Barta bounds for the 2pπ level of BLi⁷⁺ at R = 0.4

An electron in ℝ³ has H = −½Δ − 5/r_A − 3/r_B in atomic units, with A and B fixed 0.4 apart. With ξ = (r_A+r_B)/0.4 and η = (r_B−r_A)/0.4, 2pπ is ρe^(iφ)f(ξ)g(η), in cylindrical ρ and φ, where f has no node and g has no node. We enclose its energy E without any integral.

Bounds are rounded outwards (lower ones down, upper ones up). Gaps come from the printed bounds.

The atomic ψ = ρe^(iφ)exp(−(5/2)r_A) has Hψ/ψ = −25/8 − 3/r_B, which has no floor. With both cusps, ρe^(iφ)exp(−(5/2)r_A − (3/2)r_B) has Hψ/ψ = −17/4 − (15/4)cos θ, where AB subtends θ at the electron, so −8 ≤ E ≤ −1/2.

For E = −(25/2)p², 2r_Ar_B(H−E) acts on fg as the sum of
X = −(ξ²−1)∂² − 4ξ∂ + p²(ξ²−1) − 3.2ξ and Y = −(1−η²)∂² + 4η∂ + p²(1−η²) − 0.8η.
X's lowest eigenvalue α and Y's lowest β grow with p and cancel at 2pπ, so α + β ≥ 0 at some p proves E ≥ −(25/2)p². By Barta's inequality they lie within the ranges of Xf/f and Yg/g for positive trial functions.

From below, take p = 0.7605, t = (ξ−1)/(ξ+1) in [0,1), and f = (ξ+1)^(0.104) e^(−0.7605ξ)h(t). Then Xf/f has the term (1.521×2.104 − 3.2)ξ ≥ 0.000184, and the rest is −0.3662 − 0.1148t − [t(1−t)²h″ + (2 − 4.834t − 0.208t²)h′]/h. Put h = exp(∫v dt) with v = 0.023. That makes the rest
−0.4122 − 0.0042t + 0.0058t² − 0.0005t³,
whose turning and end values are −0.4122 at t = 0, −0.4130 at 0.38 and −0.4110 at 1. Adding the ξ term's 0.000184, α ≥ −0.413.
Put g = exp(∫v dη) with v = 0.207 + 0.112η. Then Yg/g = 0.5784 − 0.8η − 0.5784η² − (1−η²)(0.1548 + 0.0464η + 0.0125η²) + 4η(0.207 + 0.112η)
= 0.4235 − 0.0184η + 0.0119η² + 0.0464η³ + 0.0125η⁴,
whose turning and end values are 0.4200 at η = −1, 0.4307 at −0.52, 0.4204 at 0.28 and 0.4760 at 1. So β ≥ 0.420, α + β ≥ 0.007, and E ≥ −(25/2)(0.7605)² ≥ −7.230. Here and below, coefficients are shown rounded, but each step and value uses the exact ones.

From above, take p = 0.758, and f = (ξ+1)^(0.11) e^(−0.758ξ)h(t). Then Xf/f has the term (1.516×2.11 − 3.2)ξ ≤ −0.00124, and the rest is −0.3868 − 0.1221t − [t(1−t)²h″ + (2 − 4.812t − 0.22t²)h′]/h. Put h = exp(∫v dt) with v = 0.024. That makes the rest
−0.4348 − 0.0072t + 0.0064t² − 0.0006t³,
whose turning and end values are −0.4348 at t = 0, −0.4369 at 0.61 and −0.4361 at 1. Adding the ξ term's −0.00124, α ≤ −0.436.
Put g = exp(∫v dη) with v = 0.208 + 0.1η. Then Yg/g = 0.5746 − 0.8η − 0.5746η² − (1−η²)(0.1433 + 0.0416η + 0.01η²) + 4η(0.208 + 0.1η)
= 0.4313 − 0.0096η − 0.0413η² + 0.0416η³ + 0.01η⁴,
whose turning and end values are 0.3680 at η = −1, 0.4318 at −0.10, 0.4208 at 0.65 and 0.4320 at 1. So β ≤ 0.432, α + β ≤ −0.004, and E ≤ −(25/2)(0.758)² ≤ −7.182.

At p = 0.7605, α's floor −0.413 becomes −0.49 without the coefficient 0.023. At p = 0.7605, β's floor 0.420 becomes −0.36 without the coefficient 0.207 and −0.03 without the coefficient 0.112. Without (ξ+1)^(0.104), Xf/f would fall like −0.158ξ and give no bound.

Tuning p and the polynomials in the two exponents, of the listed degrees in t and η, gives these bounds on E. It starts from a fit to the finite-difference results below. The slack is how far the floors lie under α and β at the true p.
degrees | lower | upper | gap/(−E) | slack under α, β | time
0, 0 | −10.1 | −6.3 | 53% | 0.07, 1 | 4 ms
0, 1 | −8.01 | −6.94 | 15% | 0.07, 0.4 | 20 ms
1, 2 | −7.218 | −7.192 | 0.36% | 0.0001, 0.007 | 70 ms
1, 3 | −7.2070 | −7.2028 | 0.058% | 0.0001, 0.0004 | 70 ms
2, 4 | −7.20624 | −7.20601 | 0.0032% | 1×10⁻⁶, 7×10⁻⁵ | 80 ms
3, 6 | −7.2061269 | −7.2061242 | 3.7×10⁻⁵% | <10⁻⁶, <10⁻⁶ | 0.1 s

Finite differences, uncertified, give E ≈ −7.20613 and α = −β ≈ −0.4258. At degree 2, the best Yg/g touches its floor at −1.00 (weight 0.15) and 0.29 (weight 0.85), the weights being the Lagrange multipliers of the search for the highest floor. As a distribution these have ⟨η⟩ = 0.10 and ⟨η²⟩ = 0.22, against the true 0.08 and 0.21.